A stack of six layers of electrons

Fermions with the Coulomb interaction fill parallel planes, each with density 1/(πr_s²) and a neutralizing background in that plane, with no tunnelling. In Hartree units, we bound the ground-state energy per particle, ε, for d = 1.5, 4 and 10.

Layer | Height z | Charge | r_s | Flavours | Principal masses
1 | 0 | −1 | 8 | 4 | 5
2 | d | −1 | 6 | 1 | 2, 18
3 | 2d | −1 | 3 | 4 | 1, 5
4 | 3d | −1 | 3 | 2 | 1
5 | 4d | −1 | 6 | 2 | 1
6 | 5d | −1 | 8 | 2 | 5, 20

Bounds on ε are rounded outwards (lower ones down, upper ones up). Gaps and the trial's gain come from the printed numbers.

A layer with ν flavours has kinetic energy at least t = 1/(ν m r_s²), and its Fermi sea has the exchange energy −8/(3π√ν r_s), with m the masses' geometric mean and exchange reduced by the ellipse. From above, each layer is independently a sea, a polarized sea or a crystal (a polarized determinant of Gaussians on a triangular lattice). Let x be its share of the particles.

Layer | Share x | t | Exchange | Best state | Kinetic | Potential
1 | 9/178 | 0.000781 | −0.0531 | crystal | 0.0102 | −0.1301
2 | 16/178 | 0.00463 | −0.131 | crystal | 0.0183 | −0.1688
3 | 64/178 | 0.0124 | −0.136 | polarized | 0.0497 | −0.2719
4 | 64/178 | 0.0556 | −0.200 | polarized | 0.1111 | −0.2829
5 | 16/178 | 0.0139 | −0.100 | crystal | 0.0352 | −0.1530
6 | 9/178 | 0.000781 | −0.0728 | crystal | 0.00744 | −0.1313
So Σxt = 0.0262 and ε ≤ −0.178.

From below (Onsager, Lieb–Narnhofer), smear each charge of layer i, and its background, over a ball of radius Rᵢ, and let zᵢⱼ be the layers' distances. By Newton's theorem that can only lower repulsion. The smeared energy is positive, once the self-energies 3x/(5R) are added. A sheet's potential is −2πn|z|, so unsmearing the backgrounds costs xᵢ⟨|zᵢⱼ + h − h′| − zᵢⱼ⟩/r_s,j² for each ordered pair of layers, h and h′ being heights in their balls. Within a layer that's 18xR/(35r_s²). For hollow shells 3/5 and 18/35 become 1/2 and 2/3.

d = 1.5 | 1 | 2 | 3 | 4 | 5 | 6
R | 3.7 | 2.9 | 2.4 | 2.4 | 2.9 | 3.7
R/r_s | 0.46 | 0.48 | 0.80 | 0.80 | 0.48 | 0.46
self-energy | 0.0082 | 0.0186 | 0.0899 | 0.0899 | 0.0186 | 0.0082
own background | 0.0015 | 0.0037 | 0.0493 | 0.0493 | 0.0037 | 0.0015
The overlap 3–4 (2.4 + 2.4 > 1.5) costs 0.0207, 2–3 (2.9 + 2.4 > 1.5) costs 0.0069, 4–5 (2.4 + 2.9 > 1.5) costs 0.0069, 1–2 (3.7 + 2.9 > 1.5) costs 0.0017 and 5–6 (2.9 + 3.7 > 1.5) costs 0.0017. The remaining overlaps 1–3, 1–4, 1–5, 2–4, 2–5, 2–6, 3–5, 3–6 and 4–6 together cost 0.0036. So ε ≥ 0.0262 − 0.2334 − 0.1090 − 0.0415, which certifies −0.358.

d = 4 | 1 | 2 | 3 | 4 | 5 | 6
R | 6.1 | 4.4 | 3 | 3 | 4.4 | 6.1
R/r_s | 0.76 | 0.73 | 1.0 | 1.0 | 0.73 | 0.76
self-energy | 0.0050 | 0.0123 | 0.0719 | 0.0719 | 0.0123 | 0.0050
own background | 0.0025 | 0.0057 | 0.0616 | 0.0616 | 0.0057 | 0.0025
The overlap 2–3 (4.4 + 3 > 4) costs 0.0014, 4–5 (3 + 4.4 > 4) costs 0.0014, 1–2 (6.1 + 4.4 > 4) costs 0.0010, 5–6 (4.4 + 6.1 > 4) costs 0.0010 and 3–4 (3 + 3 > 4) costs 0.0009. The remaining overlaps 1–3 and 4–6 together cost less than 0.0001. So ε ≥ 0.0262 − 0.1784 − 0.1396 − 0.0058, which certifies −0.298.

d = 10 | 1 | 2 | 3 | 4 | 5 | 6
R | 8.2 | 6.4 | 3.2 | 3.2 | 6.4 | 8.2
R/r_s | 1.0 | 1.1 | 1.1 | 1.1 | 1.1 | 1.0
self-energy | 0.0037 | 0.0084 | 0.0674 | 0.0674 | 0.0084 | 0.0037
own background | 0.0033 | 0.0082 | 0.0657 | 0.0657 | 0.0082 | 0.0033
The overlaps 1–2 and 5–6 together cost 0.0001. So ε ≥ 0.0262 − 0.1590 − 0.1544 − 0.0001, which certifies −0.288.

ε ≥ | d = 1.5 | d = 4 | d = 10
equal shells | −0.382 (R = 2) | −0.319 (R = 2.7) | −0.314 (R = 2.9)
unequal shells | −0.376 | −0.310 | −0.300
unequal balls | −0.358 | −0.298 | −0.288
best gap/0.204, the trial's gain over Σxt | 88% | 59% | 54%